Bound states of a network with two attractive vertices and four leads

The wires are AB, AC, AD, BC, BD, CF, DE of length 1. Half-infinite leads start at C and E (three of them). A continuous ψ has the energy ∫ψ′² + Σαψ(vertex)², with α = −1 at B; α = −1/2 at D; α = 0 at A and C; α = 1 at F; α = 3 at E. Count the levels λ = −κ² below the continuum, and bound them.

Bounds on λ and κ are rounded outwards (lower ones down, upper ones up), and for the supersolution κ coth κℓ is rounded down and κ/sinh κℓ up. Percentages and factors come from the printed bounds, and are rounded up.

For given vertex values, named after the vertices, the least energy is approached with ψ linear on the wires and nearly constant on the leads:

3A² + 2B² + 3C² + 5D²/2 + 4E² + 2F² − 2AB − 2AC − 2AD − 2BC − 2BD − 2CF − 2DE
= 4(E − D/4)² + 2(F − C/2)² + (5/2)(C − 2A/5 − 2B/5)² + (13/5)(A − 7B/13 − 5D/13)² + (11/13)(B − 20D/11)² − (41/44)D².

With one negative square, there is exactly one negative level.

Cutting every wire at its midpoint lowers all levels, and forcing ψ = 0 at a vertex's neighbours raises the lowest. Either way, each attractive vertex is left at the centre of a star, whose κ solves one equation.

vertex | cut star | pinned star
B | κ[3 tanh(κ/2)] = 1, κ ≤ 0.84 | unbound: Σ1/ℓ = 3 ≥ 1
D | κ[3 tanh(κ/2)] = 1/2, κ ≤ 0.586 | unbound: Σ1/ℓ = 3 ≥ 1/2

So λ₁ ≥ −0.706. No pinned star binds, though the network does.

For given vertex values, the least energy plus κ²∫ψ² is a quadratic form. Its matrix Q has the diagonal α + κ×(leads) + Σκ coth κℓ and the off-diagonals −κ/sinh κℓ. At κ = 0.28, (κ coth κℓ, κ/sinh κℓ) is (1.025, 0.988) for ℓ = 1. Rounded down and applied to (77, 102, 62, 75, 16, 31), Q gives

A: 3.075×77 − 0.988×(102 + 62 + 75) = 0.643
B: 2.075×102 − 0.988×(77 + 62 + 75) = 0.218
C: 3.355×62 − 0.988×(77 + 102 + 31) = 0.53
D: 2.575×75 − 0.988×(77 + 102 + 16) = 0.465
E: 4.865×16 − 0.988×75 = 3.74
F: 2.025×31 − 0.988×62 = 1.519

Such a positive vector with no negative row (a supersolution) makes Q positive semidefinite, so λ₁ ≥ −0.0784. In general Q has one negative pivot for each level below −κ². Take the pivots from A to F.

At κ = 0.265 they are 3.07, 1.75, 2.04, 0.458, 2.69, 0.014, and at 0.264 the negative one is F's −0.013, so −0.07023 ≤ λ₁ ≤ −0.06969.

Against that upper bound, κ² of the deepest cut star overstates the binding energy by at most a factor of 11, and the supersolution, with κ set just above the numerical ground state's, overstates it by at most 13%.

With R the inverse of the zero-energy form's matrix, changing one α by −1/Rᵥᵥ makes that form singular, and a level passes through zero.

vertex | α | Rᵥᵥ | the count becomes
A | 0 | −52/41 | 0 for α ≥ 41/52 ≈ 0.788
B | −1 | −97/41 | 0 for α ≥ −56/97 ≈ −0.577
C | 0 | −34/41 | 0 for α ≥ 41/34 ≈ 1.21
D | −1/2 | −44/41 | 0 for α ≥ 19/44 ≈ 0.432
E | 3 | 15/82 | 2 for α < −37/15 ≈ −2.47
F | 1 | 12/41 | 2 for α < −29/12 ≈ −2.42